The order of the levels of a Woods–Saxon model of the protons in ³⁶S

In the continuum in three dimensions, H = −21∇² + V(r), in MeV and fm, with V(r) = −55/(1 + e^(1.5(r − 4.2))). The spin–orbit term −0.7(ℓ·s)V′/r is added, and so is the field of a uniformly charged ball of radius 4.2, which is 22/r outside it. The parameters are round model values. A level's label starts with its number of radial nodes plus one. In what order do the bound levels come, as 16 spin-½ particles fill them, and how short a proof does each step have?

Bounds are rounded outwards (lower ones down, upper ones up), and each staircase's heights away from the curve that it bounds, sometimes with an extra margin. Gaps between levels come from the printed numbers.

At a fixed energy ε, the reduced radial function obeys w″ = Qw, with Q = ℓ(ℓ + 1)/r² + (U − ε)/21 and U the whole potential. By Sturm's theorem its zeros count the sector's levels below ε, and raising Q can only remove zeros. So a staircase above Q can prove that one level is below ε, and a staircase below Q that the next is above. The table lists consecutive levels from a validated integration, with the running number of states. It then gives the gap to the next level, between the middles of their intervals and relative to the lower one's binding energy, a separating ε, and the fewest steps found for the two staircases, with at most 60 each and round radii.

level | E between | states | gap | ε | steps
1s1/2 | −34.67 and −34.66 | 2 | 28% | −32 | 5 + 2
1p3/2 | −25.10 and −25.09 | 6 | 12% | −24 | 31 + 13
1p1/2 | −22.05 and −22.04 | 8 | 33% | −18 | 10 + 8
1d5/2 | −14.88 and −14.87 | 14 | 29% | −13 | 19 + 8
2s1/2 | −10.62 and −10.61 | 16 | 17% | −9.7 | 25 + 33
1d3/2 | −8.800 and −8.799 | 20 | 51% | −7 | 19 + 10
1f7/2 | −4.321 and −4.320 | 28 | 82% | −3 | 26 + 21
2p3/2 | −0.7585 and −0.7584 | 32 | – | – | –
In this model the 16 particles close the 2s1/2 shell, at least 1.81 below 1d3/2.

Two of these pairs of staircases are written out below. On a step of height ±k², let a be k times its length. Then y = w′/w becomes k(y + k tanh a)/(k + y tanh a) for +k², and k(y − k tan a)/(k + y tan a) for −k². w starts at zero, and the last step adds a zero if it's entered with y < −k. A wall is an infinitely high step, which starts w at zero or ends the count. Each row gives the radius where a step ends, its height (proved in interval arithmetic), a, the new y and the zeros so far. The proof itself uses unrounded a and y.

For 1d5/2 < −13, ℓ = 2 and ℓ·s = 1, and a staircase above Q must give at least one zero:
r | height | a | y | zeros
0.73 | wall | – | ∞ | 0
1.15 | 9.624 | 1.303 | 3.597 | 0
1.45 | 2.905 | 0.5113 | 2.207 | 0
1.7 | 1.226 | 0.2768 | 1.629 | 0
1.95 | 0.454 | 0.1684 | 1.241 | 0
2.15 | −0.033 | 0.03633 | 0.9888 | 0
2.35 | −0.298 | 0.1092 | 0.7750 | 0
2.55 | −0.489 | 0.1399 | 0.5853 | 0
2.8 | −0.622 | 0.1972 | 0.3725 | 0
3.4 | −0.725 | 0.5109 | −0.08412 | 0
3.6 | −0.654 | 0.1617 | −0.2198 | 0
3.8 | −0.549 | 0.1482 | −0.3457 | 0
4 | −0.417 | 0.1292 | −0.4617 | 0
4.2 | −0.264 | 0.1028 | −0.5672 | 0
4.4 | −0.1 | 0.06325 | −0.6625 | 0
4.6 | 0.066 | 0.05138 | −0.7484 | 0
4.9 | 0.297 | 0.1635 | −0.8491 | 0
5.4 | 0.586 | 0.3828 | −0.9572 | 0
∞ | 0.848 | – | k ≈ 0.9209 | 1

For 2s1/2 > −13, ℓ = 0 and ℓ·s = 0, and a staircase below Q must give at most one zero:
r | height | a | y | zeros
3 | −1.63 | 3.830 | 1.551 | 1
3.5 | −1.32 | 0.5745 | 0.4310 | 1
3.8 | −1.04 | 0.3059 | 0.09611 | 1
4.1 | −0.81 | 0.2700 | −0.1486 | 1
4.4 | −0.54 | 0.2205 | −0.3281 | 1
4.8 | −0.26 | 0.2040 | −0.5002 | 1
5.4 | 0.08 | 0.1697 | −0.6441 | 1
∞ | 0.44 | – | k ≈ 0.6633 | 1

For 1d3/2 < −7, ℓ = 2 and ℓ·s = −3/2, and a staircase above Q must give at least one zero:
r | height | a | y | zeros
0.67 | wall | – | ∞ | 0
1.05 | 11.495 | 1.288 | 3.948 | 0
1.35 | 3.581 | 0.5677 | 2.375 | 0
1.6 | 1.446 | 0.3006 | 1.729 | 0
1.8 | 0.517 | 0.1438 | 1.364 | 0
2 | 0.047 | 0.04336 | 1.079 | 0
2.2 | −0.275 | 0.1049 | 0.8414 | 0
2.4 | −0.497 | 0.1410 | 0.6340 | 0
2.6 | −0.644 | 0.1605 | 0.4469 | 0
3.2 | −0.727 | 0.5116 | −0.02457 | 0
3.4 | −0.652 | 0.1615 | −0.1569 | 0
3.6 | −0.547 | 0.1479 | −0.2758 | 0
3.8 | −0.421 | 0.1298 | −0.3817 | 0
4 | −0.283 | 0.1064 | −0.4749 | 0
4.2 | −0.141 | 0.07510 | −0.5560 | 0
4.4 | −0.004 | 0.01265 | −0.6265 | 0
4.7 | 0.179 | 0.1269 | −0.7049 | 0
5.2 | 0.398 | 0.3154 | −0.7775 | 0
∞ | 0.578 | – | k ≈ 0.7603 | 1

For 1f7/2 > −7, ℓ = 3 and ℓ·s = 3/2, and a staircase below Q must give no zeros:
r | height | a | y | zeros
1.7 | 2.225 | 2.536 | 1.510 | 0
2.15 | 0.686 | 0.3727 | 1.094 | 0
2.5 | 0.043 | 0.07258 | 0.8025 | 0
2.85 | −0.336 | 0.2029 | 0.5318 | 0
4.1 | −0.567 | 0.9412 | −0.2548 | 0
4.5 | −0.356 | 0.2387 | −0.4464 | 0
4.9 | −0.079 | 0.1124 | −0.5825 | 0
5.5 | 0.206 | 0.2723 | −0.7011 | 0
11.5 | 0.512 | 4.293 | 0.6899 | 0
∞ | 0.333 | – | k ≈ 0.5771 | 0